Sum-rule bounds on the Van Vleck susceptibility of GaH₂⁻

GaH₂⁻ lies in the yz plane, with z pointing from Ga along the bisector of its two equal bonds. It has Ga–H = 1.73 Å and ∠HGaH = 92°. Ĥ is the Coulomb Hamiltonian of 6 electrons (28 more are frozen) in 6 orbitals: 8a₁² 4b₂² 9a₁² of Hartree–Fock (RHF) in aug-cc-pVDZ, and the 3 virtual combinations spanning their coupled response to a magnetic field along x. Its rounded integrals define a finite-basis problem, not the continuum one. Energies are in Eh, with totals counted from E(RHF) = −1924.331 Eh. The Fock levels are 8a₁ −0.331 (59% on Ga), 4b₂ −0.168 (68% on H), 9a₁ −0.052 (82% on Ga), v₁ 0.232, v₂ 0.461 and v₃ 0.758. Percentages are uncertified weights of orbitals on sets of like atoms and, below, of vectors in excitations i → a of the RHF determinant (only the largest are listed).

ψ is the lowest of 92 ¹A₁ states (in C₂v). An excited state n, at ω above it, has strength s = |⟨n|L_x|ψ⟩|², with the electrons' angular momentum taken about the centre of nuclear charge. Bound ξ_xx = ½Σs/ω in atomic units, from the sums m_k = Σsωᵏ, which are expectation values in ψ, and a sharp floor under ω. Bounds are rounded outwards. Widths are taken from the printed bounds; other table entries, intermediate steps and diagnostics use unrounded values.

L_x takes ψ into 83 excited ¹B₂ states, as 56% 4b₂ → v₂, 20% 8a₁ → v₃ and 15% 9a₁ → v₃. The lowest (97% 9a₁ → v₁) has ω ≥ Δ = 0.144. Both ψ and Δ come from an untimed diagonalization, and are then verified. The sums are m₀ = 5.70935, m₁ = 2.63551, m₂ = 1.44018 and m₃ = 0.901121. Putting every ω at Δ gives Unsöld's ξ_xx ≤ ½m₀/Δ = 2.8547/0.144 ≈ 19.9. The mean is a₁ = m₁/m₀ = 0.46161, so by convexity ξ_xx ≥ 2.8547/0.46161 ≈ 6.18. With the variance b₁² = m₂/m₀ − a₁² ≈ 0.03916, the worst case is a 2×2 matrix with elements a₁, b₁ and a* that has one level at Δ. That needs a* = 0.144 + 0.03916/(0.46161 − 0.144) ≈ 0.2673, so ξ_xx ≤ 2.8547/(0.46161 − 0.03916/0.2673) ≈ 9.06. From m₃ the true element is a₂ ≈ 0.5953, and 2.8547/(0.46161 − 0.03916/0.5953) ≈ 7.21 is a lower bound again. In general the sums through m_2k fix k Lanczos steps, and ξ_xx = ½m₀/(a₁ − b₁²/(a₂ − b₂²/…)). As the derivatives of 1/ω alternate in sign, this is too low when cut off after a_k (Gauss), and too high when closed by the a* that puts a pole at Δ (Radau):
k | a_k | b_k | a* | ξ_xx ≥ | ≤ | width/middle
1 | 0.4616 | 0.1979 | 0.2673 | 6.18 | 9.06 | 38%
2 | 0.5953 | 0.3003 | 0.4189 | 7.21 | 7.97 | 10%
3 | 0.6911 | 0.5336 | 1.190 | 7.56 | 7.88 | 4.1%
4 | 1.409 | 0.4437 | 1.043 | 7.792 | 7.858 | 0.84%
5 | 1.305 | 0.5118 | 1.142 | 7.841 | 7.856 | 0.19%
6 | 1.543 | 0.5205 | 0.8203 | 7.8510 | 7.8542 | 0.041%
7 | 1.416 | 0.5034 | 0.5694 | 7.85259 | 7.85353 | 0.012%

The 7 steps take 0.8 ms. At k = 2, Gauss puts the rounded strengths 3.768 at 0.320 and 1.941 at 0.737, and Radau 0.859 at 0.144, 4.082 at 0.449 and 0.769 at 0.883. The uncertified spectrum's main lines are 0.750 at 0.145 (97% 9a₁ → v₁), 3.14 at 0.410 (87% 4b₂ → v₂) and 0.439 at 0.611 (75% 9a₁ → v₃). Radau's pole at Δ gives 37% of its bound, and the real level 33% of ξ_xx. The upper side has 14% of the unrounded slack.

For comparison, coupled Hartree–Fock with all electrons and all of aug-cc-pVDZ gives ξ_xx = 8.31 (uncertified). Adding the diamagnetic term −¼⟨Σ(y² + z²)⟩ = −18.11583 of all electrons to the last row puts the magnetizability along x, in this space and about this origin, in [−10.264, −10.262].

Changing Ga–H from 1.73 Å, with new orbitals:
Ga–H | Δ | m₀ | a₁ | b₁ | ξ_xx at k = 1 | at k = 7
1.50 Å | 0.114 | 4.454 | 0.5026 | 0.220 | [4.43, 7.43] | [5.9543, 5.9558]
2.00 Å | 0.167 | 7.343 | 0.4222 | 0.182 | [8.69, 11.82] | [10.7214, 10.7221]
2.30 Å | 0.169 | 9.255 | 0.3893 | 0.163 | [11.8, 15.6] | [14.3778, 14.3787]
2.80 Å | 0.140 | 12.56 | 0.3496 | 0.131 | [17.9, 23.1] | [21.1669, 21.1689]

So ξ_xx rises at each step from 1.50 Å to 2.80 Å.